Bosons with frustrated hopping on the lattice of corner-sharing octahedra at filling 1/2

Each site of the infinite lattice of corner-sharing octahedra (the anion sites of a cubic perovskite) holds any number of bosons, n = b†b. A site has 8 neighbours.
H = Σ_⟨ij⟩ K_ij + Σ u_i, with K_ij = b_i†b_j + h.c. and u = 15n(n − 1).
Bound e, the lowest energy per site at mean density ⟨n⟩ = 1/2.

Bounds and percentage ranges are rounded outwards (lower ends down, upper ends up). Gaps and other percentages come from the printed numbers.

Anderson's bound writes H as a sum of overlapping cluster Hamiltonians h, each at least its lowest level. Single bonds need no chemical potential here. Each h conserves N = Σ n, so small N can be diagonalized (levels at or near the minimum are rounded down, to certified floors). For the tail of large N, h is bounded by a sum of one-site floors, since ±K_ij ≤ n_i + n_j.
A bond has h = K₁₂ + (1/8)(u₁ + u₂). On |0, 2⟩, |1, 1⟩, |2, 0⟩ it is [15/4, √2, 0; √2, 0, √2; 0, √2, 15/4]. For N = 0…2 the lowest levels are 0, −1.0001, −0.866. For whole n the floor is 1.875n² − 2.875n ≥ 3n − 4.25 on each end, so h ≥ 3N − 8.5, which is at least 0.5 from N = 3 on. So e ≥ 4 × (−1.0001) ≥ −4.001.

Trial states bound e from above. The best Gutzwiller product of one-site states that was found has probabilities P(0), P(1), … ≈ 0.505, 0.490, 0.005, <0.001, … with |⟨b⟩| = 0.57; its phases are optimized over a 3-site cell. From its unrounded amplitudes, on-site energy 0.1407 and hopping −1.2796 give e ≤ −1.138. Products of clusters of 2 sites, holding 1/8 of the bonds, give −1.146. Those of 3 sites, holding 1/4 of the bonds, give −1.153. Those of 4 sites, holding 5/16 of the bonds, give −1.157.

In the table, a cluster's bonds first have equal weights within a class, each with its share of its ends. Then each u, n and bond gets its own weight. The chemical potential is optimized for every entry. Sectors up to the listed N are certified one by one. Gaps from the reweighted bounds to −1.157 are relative to T = 1.30, the size of the hopping energy in the cluster product.
clusters | sites | N ≤ | states in the largest sector | e ≥ (equal) | e ≥ (reweighted) | gap | seconds
bonds | 2 | 24 | 25 | −4.001 | −4.001 | 219% | 0.1
pairs of adjacent bonds | 3 | 5 | 21 | −3.244 | −3.243 | 160% | 0.1
triangles | 3 | 5 | 21 | −1.487 | −1.487 | 25% | 0.04
two triangles on one bond | 4 | 6 | 84 | −2.040 | −1.482 | 25% | 0.3

Once averaged over the lattice's symmetries, a state has the same ⟨n⟩, ⟨u⟩ and ⟨K⟩ throughout each class, and reweighting exploits that. The optimum of the equally weighted two triangles on one bond has these uncertified averages:
part | averages | its best share of the class's u or K
α: 2 sites of degree 3 | ⟨n⟩ = 0.49, ⟨u⟩ = 0.01 | 0.69
β: 2 sites of degree 2 | ⟨n⟩ = 0.52, ⟨u⟩ = 0.27 | 0.31
1 bond α–α | ⟨K⟩ = 0.50 | 0.33
4 bonds α–β | ⟨K⟩ = −0.80 | 0.67
After reweighting, ⟨u⟩ = 0.12 on sites and ⟨K⟩ = −0.40 on bonds. Leaving the weights of n, of u or of the bonds unoptimized gives −1.484, −1.486 or −1.983. With all weights free, also making equivalent sites agree on every P(n) up to n = 4 adds nothing visible. At the reweighted optimum (−1.482) the 4-site cluster has N = 2, and P(n) ≈ 0.504, 0.492, 0.004, <0.001, … on a site of degree 3, against 0.505, 0.491, 0.004, <0.001, … in the cluster product. Thus −1.482 ≤ e ≤ −1.157, and the Gutzwiller bound is too high by 1.4% to 27% of T.

With the hopping scaled by s, using reweighted two triangles on one bond:
s | e ≥ | Gutzwiller e ≤ | its largest |⟨b⟩|
1/4 | −0.344 | −0.258 | 0.52
1/2 | −0.708 | −0.534 | 0.53
3/4 | −1.088 | −0.827 | 0.55
5/4 | −1.889 | −1.467 | 0.58
3/2 | −2.306 | −1.812 | 0.59
2 | −3.167 | −2.545 | 0.62
As e is concave in s, the true hopping energy at s = 1 is at least (−3.167 + 1.157)/1 = −2.01 and at most (−1.157 + 0.344)/0.75 = −1.084.